Three electrons in a triple well, in one dimension

Three electrons (ħ = m = 1) move in the continuum on the whole line, in the potential v(x) = −4.5 exp(−(x + 3)²/0.5625) − 5 exp(−x²/0.5625) − 4 exp(−(x − 3)²/0.5625). They have the softened Coulomb repulsion w(r) = 1/√(r² + 0.0625). E is the lowest doublet, and E′ the lowest quartet.

Bounds, including those on v, orbital energies and Onsager's cost, are rounded outwards (lower ones down, upper ones up). Gaps come from the printed numbers.

Cutting the line at ±7 with Neumann conditions can only lower E, and v ≥ −0.001 outside. With one, two or three electrons out there, their repulsion dropped and the rest bounded as below, the energy is at least −5.718 − 0.001 = −5.719, −3.229 − 2 × 0.001 = −3.231 or −3 × 0.001 = −0.003. So a lower bound for |x| < 7 holds on the whole line, up to −5.719.

Inside the cuts, orbitals 1 to 5 have energies of at least −3.229, −2.835, −2.450, −0.630, −0.314. Dropping w gives E ≥ −2 × 3.229 − 2.835 = −9.293.

Onsager: w is positive definite, so the three electrons with countercharges 0.7, 0.8 and 0.5 at −3, 0 and 3 have energy ≥ 0, self-terms included. In place of their repulsion, v gains 0.7w(|x + 3|) + 0.8w(|x|) + 0.5w(|x − 3|), at a cost of ½(3 + 0.7² + 0.8² + 0.5²)w(0) + 0.96w(3) + 0.35w(6) ≤ 9.138. The new levels inside the cuts give E ≥ −2 × 0.833 − 0.770 − 9.138 = −11.574, worse than dropping w.

A preliminary trial state gives E ≤ −7.65. Bazley's inequality w ≥ P[P(w + c)⁻¹P]⁻¹P − c holds for any projection P and shift c > 0. If P keeps the orbital products with energy under the cutoff −7.65 + 3c, all others stay at or above −7.65, and a finite matrix gives the bound. Projected singly, the pairs in the orbitals (1,1,2), even or odd under exchange, would trade means for harmonic means:
pair | number | ⟨w⟩ | 1/⟨1/(w + 0.2)⟩ − 0.2
(1,1) even | 1 | 2.281 | 1.811
(1,2) odd | 1.5 | 0.353 − 0.005 ≈ 0.348 | 0.337
(1,2) even | 0.5 | 0.353 + 0.005 ≈ 0.358 | 0.339
First order is about −9.293 + 2.281 + 1.5 × 0.348 + 0.5 × 0.358 ≈ −6.311. The cutoff −7.05 keeps nine doublets and gives −7.671. The best trial state's main configurations in the first eight orbitals have these uncertified weights.
orbitals | energy | in that matrix's lowest state | in the best trial state
(1,2,3) | −3.229 − 2.835 − 2.450 = −8.514 | 0.9939 | 0.9921
(1,1,3) | −2 × 3.229 − 2.450 = −8.908 | 0.0024 | 0.0025
(1,1,2) | −2 × 3.229 − 2.835 = −9.293 | 0.0026 | 0.0023
(2,2,3) | −2 × 2.835 − 2.450 = −8.120 | 0.0009 | 0.0008
(1,2,4) | −3.229 − 2.835 − 0.630 = −6.694 | left out | 0.0004
(1,2,5) | −3.229 − 2.835 − 0.314 = −6.378 | left out | 0.0004
(1,3,4) | −3.229 − 2.450 − 0.630 = −6.309 | left out | 0.0004
all others | – | 0.0002 | 0.0011

Rayleigh–Ritz with walls at ±7 gives upper bounds, and gaps are relative to w's effect, 1.64.
c | cutoff | Neumann states | lower | upper | gap | time
0.2 | −7.05 | 9 | −7.671 | −7.646 | 1.5% | 30 ms
0.5 | −6.15 | 22 | −7.661 | −7.648 | 0.79% | 30 ms
1 | −4.65 | 66 | −7.6524 | −7.6512 | 0.073% | 30 ms
2 | −1.65 | 250 | −7.651695 | −7.651616 | 0.0048% | 60 ms
3 | 1.35 | 632 | −7.651662 | −7.651631 | 0.0019% | 0.18 s
With fewer states, Neumann cuts at ±4 give −7.979 inside and −6.636 outside, and walls there give −7.328. Neumann cuts at ±5 give −7.657 inside and −5.724 outside, and walls there give −7.647. Altogether −7.651662 ≤ E ≤ −7.651631.

The same method encloses the other state.
state | bound without w (inside the cuts) | main orbitals and weight | lower | upper | minus E
lowest quartet | −8.514 | (1,2,3), over 99% | −7.6508476 | −7.6508404 | [0.0007834, 0.0008216]

Other repulsions give:
w | E | E′ − E
0.1/√(r² + 0.0625) | [−8.9957, −8.9942] | [0.56850, 0.57002]
0.25/√(r² + 0.0625) | [−8.5618, −8.5547] | [0.25871, 0.26582]
0.5/√(r² + 0.0625) | [−8.08372, −8.08349] | [0.00315, 0.00340]
1.5/√(r² + 0.0625) | [−7.22404, −7.22401] | [0.00037, 0.00044]